Density-matrix bounds for borole (C₄H₅B) as its C1–H1 and C4–H5 bonds stretch, (8e, 8o)

The model geometry is planar C2v, with these bond lengths in Å: C1–C2, C3–C4 1.34; C1–C4 1.49; B–C2, B–C3 1.58; C1–H1, C4–H5 1.08; C2–H2, C3–H4 1.08; B–H3 1.17. Angles: C3–B–C2 103°, H2–C2–B 130°, H1–C1–C2 127°. From there C1–H1 and C4–H5 are set to r = 0.9, 1.08, 1.3, 1.6, 1.8, 2.2 and 2.7 Å, the pieces moving rigidly. At each point H is the Coulomb Hamiltonian of 8 electrons in the 8 natural orbitals of a ¹A₁ CASSCF/6-31G solution, with 13 inner orbitals (7 a₁, 1 b₁, 5 b₂) kept full. This finite model is defined by its integrals in double precision, and its lower bounds say nothing about the continuum.

Orbitals at 1.08 Å (C2v labels; main atomic weights):
1 (a₁): σ(C1–C4); C1/C4 2p 46%, C1/C4 2s 36%
2 (b₂): σ(C1–H1, C4–H5); H1/H5 1s 45%, C1/C4 2p 39%
3 (a₁): σ(C–C, C–H); C1/C4 2p 72%, H1/H5 1s 25%
4 (a₂): π(C1–C2, C3–C4); C2/C3 2p 62%, C1/C4 2p 37%
5 (a₂): π*(C–C); C1/C4 2p 63%, C2/C3 2p 37%
6 (b₂): σ*(C–C, C–H); C1/C4 2s 40%, H1/H5 1s 32%
7 (a₁): σ*(C1–H1, C4–H5); H1/H5 1s 56%, C1/C4 2p 26%
8 (b₂): σ*(C1–C4); C1/C4 2p 70%, H1/H5 1s 22%

E(r) is H's lowest singlet eigenvalue, in millihartree (mEh) from −178.940 hartree. The correlation energy will mean its depth below the restricted Hartree–Fock solution of H that is reached from Φ, the closed-shell determinant of these orbitals with most weight in that state. How do the lower bounds hold up along this path, and do MP2 or coupled cluster fall below them?

Energy bounds are rounded outwards (lower ones down, upper ones up), and MP2, CCSD and CCSD(T) energies towards E. The bounds' gaps, and the percentages that follow, come from the printed numbers.

⟨H⟩ is linear in the one- and two-electron density matrices (the moments), so its minimum under conditions that every state obeys is a lower bound, here certified in interval arithmetic. The minimizing moments are called the optimum. With annihilators a, occupations n = a†a and their total N, ⟨B†B⟩ ≥ 0 for any linear combination B of monomials aa (D), a†a† (Q) or a†a (G). For aaa (T1) or a†aa (T2), the three-electron terms cancel in ⟨B†B + BB†⟩ ≥ 0. The moments are spin-invariant, and obey the sum rules ⟨X(N − 8)⟩ = ⟨XS_z⟩ = 0 for X = 1 or a†a.

Full CI gives the trial state Ψ (¹A₁), which is numerically exact, so the gaps below are the lower bounds' own slack.
r | natural occupations | weight of Φ | correlation energy | E ≤
0.9 Å | 1.99 1.99 1.98 1.98 0.02 0.02 0.01 0.01 | 0.97 | 51.3 | 9.618
1.08 Å | 1.99 1.98 1.98 1.98 0.02 0.02 0.02 0.02 | 0.96 | 61.3 | −61.539
1.3 Å | 1.98 1.98 1.96 1.96 0.04 0.04 0.02 0.02 | 0.95 | 75.8 | −26.308
1.6 Å | 1.98 1.98 1.92 1.92 0.08 0.08 0.02 0.02 | 0.90 | 102 | 71.060
1.8 Å | 1.98 1.98 1.87 1.86 0.14 0.13 0.02 0.02 | 0.85 | 124 | 131.991
2.2 Å | 1.98 1.98 1.71 1.68 0.32 0.29 0.03 0.02 | 0.70 | 186 | 219.168
2.7 Å | 1.98 1.97 1.45 1.39 0.62 0.55 0.03 0.02 | 0.49 | 283 | 267.935

Lower bounds, with each gap as a share of the correlation energy:
r | DQ | DQG | DQG+T1 | DQG+T1+T2
0.9 Å | −107.9 (229%) | 4.74 (9.5%) | 8.509 (2.2%) | 9.569 (0.096%)
1.08 Å | −219.3 (257%) | −67.22 (9.3%) | −62.866 (2.2%) | −61.618 (0.13%)
1.3 Å | −343 (418%) | −32.74 (8.5%) | −28.070 (2.3%) | −26.437 (0.17%)
1.6 Å | −536 (595%) | 63.50 (7.4%) | 68.43 (2.6%) | 70.833 (0.22%)
1.8 Å | −577 (572%) | 123.55 (6.8%) | 128.70 (2.7%) | 131.684 (0.25%)
2.2 Å | −577 (428%) | 209.10 (5.4%) | 215.05 (2.2%) | 218.726 (0.24%)
2.7 Å | −540 (285%) | 257.58 (3.7%) | 264.18 (1.3%) | 267.442 (0.17%)
mean seconds | 0.05 | 0.09 | 0.2 | 1.3

Next is the DQG optimum, uncertified. An eigenvalue is the least value of a condition's mean square over B with coefficients of norm 1 (– if above −10⁻⁵).
r | DQG gap | largest difference from Ψ's occupations | T1 eigenvalue | T2 eigenvalue | gap closed by T1
0.9 Å | 4.878 | 0.0031 | −0.0024 | −0.0040 | 77%
1.08 Å | 5.681 | 0.0041 | −0.0036 | −0.0052 | 77%
1.3 Å | 6.432 | 0.0048 | −0.0047 | −0.0062 | 73%
1.6 Å | 7.56 | 0.0070 | −0.0068 | −0.010 | 65%
1.8 Å | 8.441 | 0.0096 | −0.0078 | −0.013 | 61%
2.2 Å | 10.068 | 0.013 | −0.012 | −0.019 | 59%
2.7 Å | 10.355 | 0.026 | −0.019 | −0.027 | 64%

At 1.08 Å, Ψ has the leading weights |22220000⟩ 0.963, |22202000⟩ 0.0094, |12120101⟩ 0.0035 (digits are occupations of that point's natural orbitals, in order). The DQG optimum violates T2, for example on orbitals 1 [σ(C1–C4)], 4 [π(C1–C2, C3–C4)], 5 [π*(C–C)] and 7 [σ*(C1–H1, C4–H5)]. Take B₁ = a†₇↓a₅↑a₁↑ and B₂ = a†₅↓a₅↑a₄↑ (braces are anticommutators).
rounded mean of | Ψ | DQG
{B₁†, B₁} = n₁↑n₅↑(1−n₇↓) + (1−n₁↑)(1−n₅↑)n₇↓ = n₇↓ + n₁↑n₅↑ − n₁↑n₇↓ − n₅↑n₇↓ | 0.0116 | 0.0089
{B₂†, B₂} = n₄↑n₅↑(1−n₅↓) + (1−n₄↑)(1−n₅↑)n₅↓ | 0.0004 | −0.0001
{B₁†, B₂} = −[n₅↑ + (1−n₅↑)]a†₁↑a†₅↓a₇↓a₄↑ = −a†₁↑a†₅↓a₇↓a₄↑ | −0.0011 | −0.0039
The last column's −0.0001 for B₂ is already impossible, and the cross term makes it worse. For B = B₁ + 2B₂, ⟨B†B + BB†⟩ = 0.0089 − 4×0.0001 − 4×0.0039 = −0.0071, against 0.0088 in Ψ. Alone, this 2×2 block gives E ≥ −66.90, closing 5.6% of the gap.

That optimum also violates T1, for example on orbitals 3 [σ(C–C, C–H)], 7 [σ*(C1–H1, C4–H5)] and 8 [σ*(C1–C4)]. For B = a₈↑a₇↑a₃↑, {B†, B} = n₃↑n₇↑n₈↑ + (1−n₃↑)(1−n₇↑)(1−n₈↑) = 1 − n₃↑ − n₇↑ − n₈↑ + n₃↑n₇↑ + n₃↑n₈↑ + n₇↑n₈↑ has the mean 0.0015 in Ψ, but −0.0016 in that optimum. Alone, this inequality gives E ≥ −67.16, closing 1.1% of the gap.

At 2.7 Å, where the DQG gap is largest in mEh, Ψ has the leading weights |22220000⟩ 0.488, |22111100⟩ 0.200, |22002200⟩ 0.080. The DQG optimum violates T2, for example on orbitals 3, 4 [σ(C1–H1, C4–H5)] and 5 [σ*(C1–H1, C4–H5)]. Take B₁ = a†₄↓a₅↑a₃↑, B₂ = a†₃↓a₅↑a₄↑ and B₃ = a†₃↓a₄↑a₃↑.
rounded mean of | Ψ | DQG
{B₁†, B₁} = n₃↑(1−n₄↓)n₅↑ + (1−n₃↑)n₄↓(1−n₅↑) = n₄↓ − n₃↑n₄↓ + n₃↑n₅↑ − n₄↓n₅↑ | 0.096 | 0.115
{B₂†, B₂} = (1−n₃↓)n₄↑n₅↑ + n₃↓(1−n₄↑)(1−n₅↑) | 0.115 | 0.103
{B₃†, B₃} = n₃↑(1−n₃↓)n₄↑ + (1−n₃↑)n₃↓(1−n₄↑) | 0.003 | 0.004
{B₁†, B₂} = −[n₅↑ + (1−n₅↑)]a†₃↑a†₃↓a₄↓a₄↑ = −a†₃↑a†₃↓a₄↓a₄↑ | −0.101 | −0.107
{B₁†, B₃} = [n₃↑ + (1−n₃↑)]a†₃↓a†₅↑a₄↓a₄↑ = a†₃↓a†₅↑a₄↓a₄↑ | −0.007 | 0.003
{B₂†, B₃} = −[(1−n₃↓)n₄↑ − n₃↓(1−n₄↑)]a†₅↑a₃↑ = (n₃↓ − n₄↑)a†₅↑a₃↑ | 0.009 | 0.010
For B = B₁ + B₂ − B₃, the last column gives ⟨B†B + BB†⟩ = 0.115 + 0.103 + 0.004 − 2×0.107 − 2×0.003 − 2×0.010 = −0.018, against 0.008 in Ψ. Alone, this 3×3 block gives E ≥ 257.62, closing 0.4% of the gap.

That optimum also violates T1, for example on orbitals 4 [σ(C1–H1, C4–H5)] and 5, 6 [σ*(C1–H1, C4–H5)]. Take B₁ = a₆↑a₅↓a₅↑ and B₂ = a₆↑a₄↓a₄↑.
rounded mean of | Ψ | DQG
{B₁†, B₁} = n₅↑n₅↓n₆↑ + (1−n₅↑)(1−n₅↓)(1−n₆↑) = 1 − n₅↑ − n₅↓ − n₆↑ + n₅↑n₅↓ + n₅↑n₆↑ + n₅↓n₆↑ | 0.5812 | 0.5646
{B₂†, B₂} = n₄↑n₄↓n₆↑ + (1−n₄↑)(1−n₄↓)(1−n₆↑) | 0.0952 | 0.1063
{B₁†, B₂} = [n₆↑ + (1−n₆↑)]a†₅↑a†₅↓a₄↓a₄↑ = a†₅↑a†₅↓a₄↓a₄↑ | −0.2271 | −0.2517
In the last column the cross term's size exceeds the Cauchy–Schwarz limit √(0.5646×0.1063) = 0.2450. For B = B₁ + 2B₂, ⟨B†B + BB†⟩ = 0.5646 + 4×0.1063 − 4×0.2517 = −0.0170, against 0.0536 in Ψ. Alone, this 2×2 block gains next to nothing.

MP2, CCSD (iterated from the CISD amplitudes) and CCSD(T) are floating-point values for the same H, on the restricted Hartree–Fock solution that Φ relaxes to. A value below a lower bound is marked with the first rung that shows it. Unmarked values lie above E.
r | HOMO–LUMO gap (hartree) | MP2 | CCSD | CCSD(T)
0.9 Å | 0.62 | 24.1 | 9.701 | 9.641
1.08 Å | 0.63 | −43.4 | −61.400 | −61.497
1.3 Å | 0.63 | −2.1 | −26.06 | −26.225
1.6 Å | 0.55 | 107.4 | 71.58 | 71.245
1.8 Å | 0.47 | 179.8 | 132.81 | 132.28
2.2 Å | 0.37 | 298.4 | 220.95 | 219.59
2.7 Å | 0.27 | 389.0 | 271.3 | 266.59 < DQG+T1+T2
CCSD(T) is below this H's exact energy at 2.7 Å, by at least 267.442 − 266.59 = 0.852 mEh (0.30% of the correlation energy).

One point's lower bound and another's upper bound enclose E(2.7 Å) − E(1.08 Å), which the trial energies put at 329.474.
conditions | at least | at most | width over that
DQG | 257.58 − (−61.539) = 319.119 | 267.935 − (−67.22) = 335.155 | 4.9%
DQG+T1 | 264.18 − (−61.539) = 325.719 | 267.935 − (−62.866) = 330.801 | 1.5%
DQG+T1+T2 | 267.442 − (−61.539) = 328.981 | 267.935 − (−61.618) = 329.553 | 0.17%
DQG proves that 1.08 Å is the lowest of these points in this orbital space, whereas DQ cannot rule out 0.9 Å, 1.3 Å, 1.6 Å, 1.8 Å, 2.2 Å or 2.7 Å.